# Aronszajn's intermediate Hamiltonians, which keep a few squares of a positive perturbation: one N–S σ bond and two lone pairs of the molecule CCN(F)S

The molecule C₂H₆FNS (SMILES CCN(F)S, with its heavy atoms numbered from the left). Bond lengths in Å: N–S 1.69. We keep 6 electrons in 4 delocalized RHF/6-31G orbitals, named by their main parts, and freeze the other 44. Filled in the mean field: 1 = σ(N–S) + sp(N), 2 = σ(N–S) − sp(N), 3 = p(S). Empty: 4 = σ*(N–S). The exchange integrals (pq|pq) listed below are rounded up, to keep the repulsion positive.

H = Σ h_pq E_pq + ½ Σ (pq|rs) (E_pq E_rs − δ_qr E_ps), where E_pq = a†_p↑ a_q↑ + a†_p↓ a_q↓. It is defined by these rounded integrals, in units of 5 millihartree, with h_pq = h_qp and (pq|rs) = (qp|rs) = (rs|pq). Any others are zero.
h11 = −676, h22 = −555, h33 = −437, h44 = −466, h12 = 3, h14 = −59, h23 = 20, h24 = −7, h34 = 2
(11|11) = 138, (11|22) = 110, (11|33) = 75, (11|44) = 111, (22|22) = 130, (22|33) = 61, (22|44) = 92, (33|33) = 91, (33|44) = 78, (44|44) = 103
(12|12) = 15, (13|13) = 4, (14|14) = 26, (23|23) = 6, (24|24) = 10, (34|34) = 5
(11|12) = −1, (11|14) = 25, (11|23) = −6, (11|24) = 2, (22|12) = −14, (22|13) = 4, (22|14) = 24, (22|23) = −15, (22|24) = 12, (22|34) = −3, (33|12) = 6, (33|13) = −2, (33|14) = −9, (33|23) = 7, (33|24) = −7, (33|34) = 2, (44|12) = 5, (44|13) = −1, (44|14) = 12, (44|23) = −2, (44|24) = 1
(12|13) = −2, (12|14) = −6, (12|23) = 5, (12|24) = −1, (12|34) = −1, (13|14) = 2, (13|34) = −3, (14|23) = −7, (14|24) = 9, (14|34) = −2, (23|24) = −5, (24|34) = −1

Proved bounds are rounded outwards, and the gaps between them come from the printed numbers. Means, estimates and other approximate numbers below are rounded one at a time, so a list of them can miss its exact total in the last digit, and one that shows as zero may just be small.

Let E be the lowest energy of 6 electrons in a singlet. The plan is to write H = B + V, where B's spectrum is known and V is positive, and then to keep just enough of V. We use the whole space to decide what to keep. But the proof needs V's action on only a few states, so it also works when there are infinitely many, provided that B has only finitely many levels, and no continuum, below E. Write n1 = E_11, T12 = E_12 + E_21 and so on.

## A trial state

H is small enough to diagonalize numerically, so we use the ground state and its energy to choose a short trial state, allowing up to nine configurations and 30 determinants in all. For an upper bound, mix these configurations, where |↑↓22⟩ means a†_1↑ a†_2↓ a†_3↑ a†_3↓ a†_4↑ a†_4↓ acting on the vacuum, and so on:
φ1 = |2220⟩
φ2 = |0222⟩
φ3 = |↑↓22⟩ − |↓↑22⟩
φ4 = |2022⟩
φ5 = |2202⟩
φ6 = |2↑2↓⟩ − |2↓2↑⟩
φ7 = |↑2↓2⟩ − |↓2↑2⟩
The determinant |2220⟩ has the energy −2·676 − 2·555 − 2·437 + 138 + 130 + 91 + 4·110 + 4·75 + 4·61 − 2·15 − 2·4 − 2·6 = −2043. By the Slater–Condon rules, the lower triangle of ⟨φi|H + 2043|φj⟩ is
φ1: 0
φ2: 26, 333
φ3: −18, 4, 518
φ4: 10, 15, 30, 203
φ5: 5, 4, 0, 6, 170
φ6: 2, 12, 22, −20, 0, 174
φ7: 4, 2, −14, −10, 6, −16, 432
Take ψ = 100 φ1 − 7 φ2 + 4 φ3 − 5 φ4 − 3 φ5 − 2 φ6 − φ7. Then ⟨ψ|H + 2043|ψ⟩ = −33492 and ⟨ψ|ψ⟩ = 10125, so E ≤ −2043 − 33492/10125 ≤ −2046.30.

## Choosing the solvable part

Taking V to be the whole repulsion would leave a lowest energy of about −3401, which is far too low. So put only the repulsion of the density's fluctuation into V. That is ½ Σ (pq|rs) δE_pq δE_rs, with each δE measured from its mean in φ1, and an exact Cholesky factorization shows that it is a sum of squares. What it leaves of H is
−1702 − 121.5 n1 − 33.5 n2 − 36 n3 + 24 n4 − 12 T12 + 3.5 T13 + 4.5 T14 − 2.5 T23 + 3.5 T24 + 0.5 T34
Squaring a_p ± a_q and its adjoint bounds each ±T_pq by n_p + n_q, by 4 − n_p − n_q, and so by 2. Use the first if φ1 has fewer than two electrons in p and q, the second if it has more, and otherwise 2. Putting those squares into V too leaves
B = −1791 − 106 n1 − 19 n2 − 30 n3 + 24 n4

From here on, measure energies from −2043, so that the upper bound from ψ is −3.30. With the occupations written in a row, the lowest of B's 10 singlet levels are
−58 for 2220, −15 for 2121, −4 for 2211, 28 for 2022, 39 for 2112, 50 for 2202
Each square that we keep will have rank one, so adding it to B can lift only one level past a given energy. So a tight bound needs a square for each level of B below E. If no level lies between E and the energy of ψ, that is three squares.

## Keeping one square

Since V = H − B is positive, the Cauchy–Schwarz inequality gives V ≥ V|ψ⟩⟨ψ|V/⟨ψ|V|ψ⟩. More generally, for several states u,
V ≥ Σ V|u_j⟩ (S⁻¹)_jk ⟨u_k|V, with S_jk = ⟨u_j|V|u_k⟩,
because the difference is (1 − R)† V (1 − R), for R = Σ |u_j⟩ (S⁻¹)_jk ⟨u_k|V. Call B plus the right-hand side H′. It acts on each u just as H does, so it is best to start with a good trial state.
For the normalized ψ, V has a mean of about 52.5, and Vψ has a length of about 57.0, with 91% of its weight on 2220 and 7.6% on 0222, leaving out any smaller parts.

The lowest levels of H′ are now about −15.03, −4.99 and −2.34. In its lowest state, the part of V that has been left out has a mean of about 102.00.

## The second square

Let w be the lowest state of H′, normalized, and V′ the part of V that is left out. Adding a state χ to the u raises the energy of w by ⟨χ|V′|w⟩²/⟨χ|V′|χ⟩, but the lowest level can't rise past the present second one. For each new square, we evaluate that formula for every configuration of up to six determinants that the u don't already span. The leading candidates are those in the top three, either by that formula or by their weight in w. Here are the leading candidates out of 10 configurations, with computed values.

|2220⟩: weight 0.003 in w, raises its energy by 2.61, new lowest level −14.02
|22↑↓⟩ − |22↓↑⟩: weight 0.000 in w, raises its energy by 0.07, new lowest level −15.02
|2↑2↓⟩ − |2↓2↑⟩: weight 0.997 in w, raises its energy by 101.99, new lowest level −4.99
|↑22↓⟩ − |↓22↑⟩: weight 0.000 in w, raises its energy by 1.52, new lowest level −14.37

Take χ1 = |2↑2↓⟩ − |2↓2↑⟩. For the normalized χ1, V has a mean of about 102.0, and Vχ1 has a length of about 105.4, with 94% of its weight on 2121, 1.8% on 2022 and 1.5% on 1221, leaving out any smaller parts.

The lowest levels of H′ are now about −4.99, −2.35 and 26.68. In its lowest state, the part of V that has been left out has a mean of about 45.82.

## The third square

|2220⟩: weight 0.381 in w, raises its energy by 0.00, new lowest level −4.99
|22↑↓⟩ − |22↓↑⟩: weight 0.614 in w, raises its energy by 45.78, new lowest level −3.40
|2↑↓2⟩ − |2↓↑2⟩: weight 0.000 in w, raises its energy by 0.28, new lowest level −4.92
|↑2↓2⟩ − |↓2↑2⟩: weight 0.000 in w, raises its energy by 4.09, new lowest level −3.80
|0222⟩: weight 0.002 in w, raises its energy by 0.03, new lowest level −4.97

Take χ2 = |22↑↓⟩ − |22↓↑⟩. For the normalized χ2, V has a mean of about 75.0, and Vχ2 has a length of about 80.1, with 88% of its weight on 2211 and 9.0% on 1212, leaving out any smaller parts.

The lowest levels of H′ are now about −3.40, 26.34 and 36.61. In its lowest state, the part of V that has been left out has a mean of about 0.16.
The lowest level is now within about 12% of the upper bound, which is our rule for stopping.

## Proving the bound

Completing squares in two different orders shows that the number of levels of H′ below L is the number of levels of B below L, less the number of negative eigenvalues of the Weinstein–Aronszajn matrix
W_jk = S_jk + ⟨u_j|V (B − L)⁻¹ V|u_k⟩.
Take L = −3.41, which has three levels of B below it. With the states as written, and not normalized, the lower triangle of W is about
ψ: −29156
χ1: 973, −1580
χ2: −23428, 537, −18901
Gaussian elimination in exact arithmetic, on the unrounded matrix, gives pivots of about −29156, −1548 and −36, of which three are negative. So H′ has no level below L, and E ≥ −2043 − 3.41 = −2046.41.

## Result

So −2046.41 ≤ E ≤ −2046.30 is proved for this Hamiltonian. The window is 0.11 wide (about 0.55 millihartree), against the 3.3 by which the upper bound lies below the mean-field determinant. Diagonalizing in floating point gives E ≈ −2046.36, which isn't part of the proof.

# The same method for one C–H σ bond and one Na–C σ bond of methylsodium

Methylsodium (CH₃Na, SMILES [Na]C). Bond lengths in Å: Na–C 2.33; C–H5 1.09. We keep 4 electrons in 4 localized RHF/cc-pVDZ orbitals, and freeze the other 16. Filled in the mean field: 1 = σ(Na–C), 2 = σ(C–H5). Empty: 3 = σ*(Na–C), 4 = σ*(C–H5). The exchange integrals (pq|pq) listed below are rounded up, to keep the repulsion positive.

H = Σ h_pq E_pq + ½ Σ (pq|rs) (E_pq E_rs − δ_qr E_ps), where E_pq = a†_p↑ a_q↑ + a†_p↓ a_q↓. It is defined by these rounded integrals, in units of 5 millihartree, with h_pq = h_qp and (pq|rs) = (qp|rs) = (rs|pq). Any others are zero.
h11 = −306, h22 = −397, h33 = −172, h44 = −229, h12 = −25, h13 = 58, h14 = −8, h23 = 5, h24 = −27, h34 = 10
(11|11) = 97, (11|22) = 77, (11|33) = 59, (11|44) = 81, (22|22) = 135, (22|33) = 50, (22|44) = 125, (33|33) = 46, (33|44) = 52, (44|44) = 127
(12|12) = 5, (13|13) = 14, (14|14) = 5, (23|23) = 2, (24|24) = 31, (34|34) = 2
(11|12) = 5, (11|13) = −21, (11|23) = −3, (11|24) = 16, (22|12) = 3, (22|13) = −19, (22|14) = 5, (22|23) = −2, (22|24) = −2, (33|12) = 2, (33|13) = −7, (33|23) = −1, (33|24) = 8, (44|12) = 2, (44|13) = −21, (44|14) = 3, (44|23) = −1, (44|24) = −1, (44|34) = 1
(12|13) = −2, (12|14) = 3, (12|23) = −2, (12|24) = 2, (12|34) = −2, (13|23) = 1, (13|24) = −8, (14|23) = −2, (14|24) = −2, (14|34) = −2, (23|24) = −1, (23|34) = 1

Let E be the lowest energy of 4 electrons in a singlet.

## A trial state

H is small enough to diagonalize numerically, so we use the ground state and its energy to choose a short trial state, allowing up to nine configurations and 30 determinants in all. For an upper bound, mix these configurations, where |↑↓02⟩ means a†_1↑ a†_2↓ a†_4↑ a†_4↓ acting on the vacuum, and so on:
φ1 = |2200⟩
φ2 = |2002⟩
φ3 = |0220⟩
φ4 = |↑↑↓↓⟩ + |↑↓↑↓⟩ − 2|↑↓↓↑⟩ − 2|↓↑↑↓⟩ + |↓↑↓↑⟩ + |↓↓↑↑⟩
φ5 = |0022⟩
φ6 = |0202⟩
φ7 = |↑↓02⟩ − |↓↑02⟩
φ8 = |↑2↓0⟩ − |↓2↑0⟩
φ9 = |2↑↓0⟩ − |2↓↑0⟩
The determinant |2200⟩ has the energy −2·306 − 2·397 + 97 + 135 + 4·77 − 2·5 = −876. By the Slater–Condon rules, the lower triangle of ⟨φi|H + 876|φj⟩ is
φ1: 0
φ2: 31, 344
φ3: 14, 0, 115
φ4: 48, 36, 36, 2820
φ5: 0, 14, 31, 48, 451
φ6: 5, 5, 2, −12, 2, 324
φ7: 4, −28, 0, 72, 2, −32, 600
φ8: 2, 0, 30, 48, 0, −4, 0, 118
φ9: −2, 0, 4, 12, 0, 0, 4, 34, 194
Take ψ = 200 φ1 − 18 φ2 − 24 φ3 − 3 φ4 + 2 φ5 − 3 φ6 − 2 φ7 + 3 φ8 + 2 φ9. Then ⟨ψ|H + 876|ψ⟩ = −213282 and ⟨ψ|ψ⟩ = 41055, so E ≤ −876 − 213282/41055 ≤ −881.19.

## Choosing the solvable part

Taking V to be the whole repulsion would leave a lowest energy of about −1459, which is far too low. So put only the repulsion of the density's fluctuation into V. That is ½ Σ (pq|rs) δE_pq δE_rs, with each δE measured from its mean in φ1, and an exact Cholesky factorization shows that it is a sum of squares. What it leaves of H is
−772 − 18.5 n1 − 59.5 n2 + 14 n3 + 100.5 n4 − 12.5 T12 − 6 T13 − 0.5 T14 − 2.5 T23 + 0.5 T24 + 10 T34
Squaring a_p ± a_q and its adjoint bounds each ±T_pq by n_p + n_q, by 4 − n_p − n_q, and so by 2. Use the first if φ1 has fewer than two electrons in p and q, the second if it has more, and otherwise 2. Putting those squares into V too leaves
B = −841 − 6 n1 − 47 n2 + 4 n3 + 90.5 n4

From here on, measure energies from −876, so that the upper bound from ψ is −5.19. With the occupations written in a row, the lowest of B's 20 singlet levels are
−71 for 2200, −61 for 1210, −51 for 0220, −20 for 2110, −10 for 1120, 25.5 for 1201, 31 for 2020, 35.5 for 0211
Each square that we keep will have rank one, so adding it to B can lift only one level past a given energy. So a tight bound needs a square for each level of B below E. If no level lies between E and the energy of ψ, that is five squares.

## Keeping one square

For the normalized ψ, V has a mean of about 62.8, and Vψ has a length of about 67.9, with 91% of its weight on 2200 and 7.0% on 2002, leaving out any smaller parts.

The lowest levels of H′ are now about −61.00, −51.21 and −20.00. In its lowest state, the part of V that has been left out has a mean of about 119.84.

## The second square

Here are the leading candidates out of 20 configurations, with computed values.

|2200⟩: weight 0.000 in w, raises its energy by 0.00, new lowest level −61.00
|↑2↓0⟩ − |↓2↑0⟩: weight 1.000 in w, raises its energy by 119.84, new lowest level −51.55
|↑0↓2⟩ − |↓0↑2⟩: weight 0.000 in w, raises its energy by 5.19, new lowest level −57.98
|0220⟩: weight 0.000 in w, raises its energy by 2.56, new lowest level −60.87

Take χ1 = |↑2↓0⟩ − |↓2↑0⟩. For the normalized χ1, V has a mean of about 120.0, and Vχ1 has a length of about 129.4, with 86% of its weight on 1210, 5.7% on 1012, 2.7% on 0220 and 1.7% on 2110, leaving out any smaller parts.

The lowest levels of H′ are now about −51.55, −21.19 and −10.18. In its lowest state, the part of V that has been left out has a mean of about 158.32.

## The third square

|2200⟩: weight 0.016 in w, raises its energy by 95.70, new lowest level −22.04
|2↑↓0⟩ − |2↓↑0⟩: weight 0.000 in w, raises its energy by 0.00, new lowest level −51.55
|0220⟩: weight 0.948 in w, raises its energy by 158.30, new lowest level −21.28
|0022⟩: weight 0.000 in w, raises its energy by 4.09, new lowest level −49.35

Take χ2 = |0220⟩. For the normalized χ2, V has a mean of about 166.0, and Vχ2 has a length of about 175.4, with 90% of its weight on 0220, 3.1% on 0022 and 2.3% on 1120, leaving out any smaller parts.

The lowest levels of H′ are now about −21.28, −11.50 and −5.30. In its lowest state, the part of V that has been left out has a mean of about 108.29.

## The fourth square

|2200⟩: weight 0.000 in w, raises its energy by 1.24, new lowest level −20.67
|2↑↓0⟩ − |2↓↑0⟩: weight 0.950 in w, raises its energy by 108.18, new lowest level −11.72
|2↑0↓⟩ − |2↓0↑⟩: weight 0.000 in w, raises its energy by 0.66, new lowest level −21.02
|↑20↓⟩ − |↓20↑⟩: weight 0.000 in w, raises its energy by 0.03, new lowest level −21.27
|↑↓20⟩ − |↓↑20⟩: weight 0.000 in w, raises its energy by 0.98, new lowest level −21.22

Take χ3 = |2↑↓0⟩ − |2↓↑0⟩. For the normalized χ3, V has a mean of about 117.0, and Vχ3 has a length of about 120.5, with 94% of its weight on 2110, 2.0% on 1210 and 1.6% on 1120, leaving out any smaller parts.

The lowest levels of H′ are now about −11.72, −5.31 and 20.78. In its lowest state, the part of V that has been left out has a mean of about 148.94.

## The fifth square

|2200⟩: weight 0.010 in w, raises its energy by 0.27, new lowest level −11.59
|2020⟩: weight 0.000 in w, raises its energy by 2.09, new lowest level −11.42
|↑↓20⟩ − |↓↑20⟩: weight 0.916 in w, raises its energy by 148.81, new lowest level −5.43
|↑↓↑↓⟩ − |↑↓↓↑⟩ − |↓↑↑↓⟩ + |↓↑↓↑⟩: weight 0.000 in w, raises its energy by 1.96, new lowest level −10.98
|02↑↓⟩ − |02↓↑⟩: weight 0.000 in w, raises its energy by 0.05, new lowest level −11.71

Take χ4 = |↑↓20⟩ − |↓↑20⟩. For the normalized χ4, V has a mean of about 169.0, and Vχ4 has a length of about 174.4, with 94% of its weight on 1120, 2.4% on 0220 and 1.9% on 2020, leaving out any smaller parts.

The lowest levels of H′ are now about −5.43, 20.39 and 29.77. In its lowest state, the part of V that has been left out has a mean of about 0.83.
The lowest level is now within about 12% of the upper bound, which is our rule for stopping.

## Proving the bound

Take L = −5.44, which has five levels of B below it. With the states as written, and not normalized, the lower triangle of W is about
ψ: −7363
χ1: 202, −312
χ2: 943, −167, −591
χ3: 972, −339, −178, −1749
χ4: −9213, 288, 1510, 1332, −12213
Gaussian elimination in exact arithmetic, on the unrounded matrix, gives pivots of about −7363, −307, −405, −1282 and −421, of which five are negative. So H′ has no level below L, and E ≥ −876 − 5.44 = −881.44.

## Result

So −881.44 ≤ E ≤ −881.19 is proved for this Hamiltonian. The window is 0.25 wide (about 1.3 millihartree), against the 5.19 by which the upper bound lies below the mean-field determinant. Diagonalizing in floating point gives E ≈ −881.26, which isn't part of the proof.